Bazley's bounds for two particles on a sphere, with Rydberg-dressed repulsion

Two spin-½ fermions on the surface of a sphere in ℝ³ have H = −½(∇₁² + ∇₂²) + V, with V = 5/(1 + r⁶) along the chord r, for unit radius. E is the lowest level of symmetry ¹P°, whose states are functions of r times z₁ + z₂.

Bounds are rounded outwards (lower ones down, upper ones up). Gaps come from the printed numbers.

Write the state as f(r) times the free state with orbital momenta 0 and 1. On f, H = 1 + K + V, and means ⟨…⟩ have the weight r(4 − r²) on [0, 2]. Here Krᵏ = ¼k(k + 4) rᵏ − k² rᵏ⁻², so Kr² = −4 + 3r². ⟨Krᵏ⟩ = 0 gives ⟨r²⟩ = 4/3, ⟨r⁴⟩ = 8/3, ⟨r⁶⟩ = 32/5, ⟨r⁸⟩ = 256/15 and ⟨r¹⁰⟩ = 1024/21.

K has eigenfunctions f₀ = 1 and f₁ = 1 − (3/4)r², at 0 and 3, and ⟨f₁²⟩ = ⟨1 − (3/2)r² + (9/16)r⁴⟩ = 1 − 2 + 3/2 = 1/2. If P projects on the first n, Schwarz's inequality gives Bazley's V ≥ P(PV⁻¹P)⁻¹P. K plus this smaller operator is an n × n matrix with all other levels untouched, so its levels are lower bounds. V⁻¹ = (1 + r⁶)/5 needs
⟨f₀|1 + r⁶|f₀⟩ = ⟨1 + r⁶⟩ = 1 + 32/5 = 37/5
⟨f₀|1 + r⁶|f₁⟩ = ⟨1 − (3/4)r² + r⁶ − (3/4)r⁸⟩ = 1 − 1 + 32/5 − 64/5 = −32/5
⟨f₁|1 + r⁶|f₁⟩ = ⟨1 − (3/2)r² + (9/16)r⁴ + r⁶ − (3/2)r⁸ + (9/16)r¹⁰⟩ = 611/70.
Normalized, V⁻¹ ≈ [[1.480, −1.810], [−1.810, 3.491]], which is inverted before rounding.
n = 1 gives the level 5/(37/5) ≈ 0.676 < 3, so E − 1 ≥ 0.675.
For n = 2, inverting and adding K gives [[1.847, 0.958], [0.958, 3.783]], with lowest eigenvalue 2.815 − √(0.968² + 0.958²) ≈ 1.453 < 8, so E − 1 ≥ 1.453.

Rayleigh–Ritz in the same functions gives upper bounds. Here are the bounds on E − 1, with gaps relative to V's shift of this level, about 1.52.
n | lower | upper | gap
1 | 0.675 | 2.346 | 110%
2 | 1.453 | 1.527 | 4.9%
4 | 1.502 | 1.523 | 1.4%
8 | 1.52152 | 1.52175 | 0.015%
16 | 1.521744179 | 1.521744199 | 1.3×10⁻⁶%
32 | 1.52174419822 | 1.52174419823 | 6.6×10⁻¹⁰%
Altogether 2.52174419822 ≤ E ≤ 2.52174419823.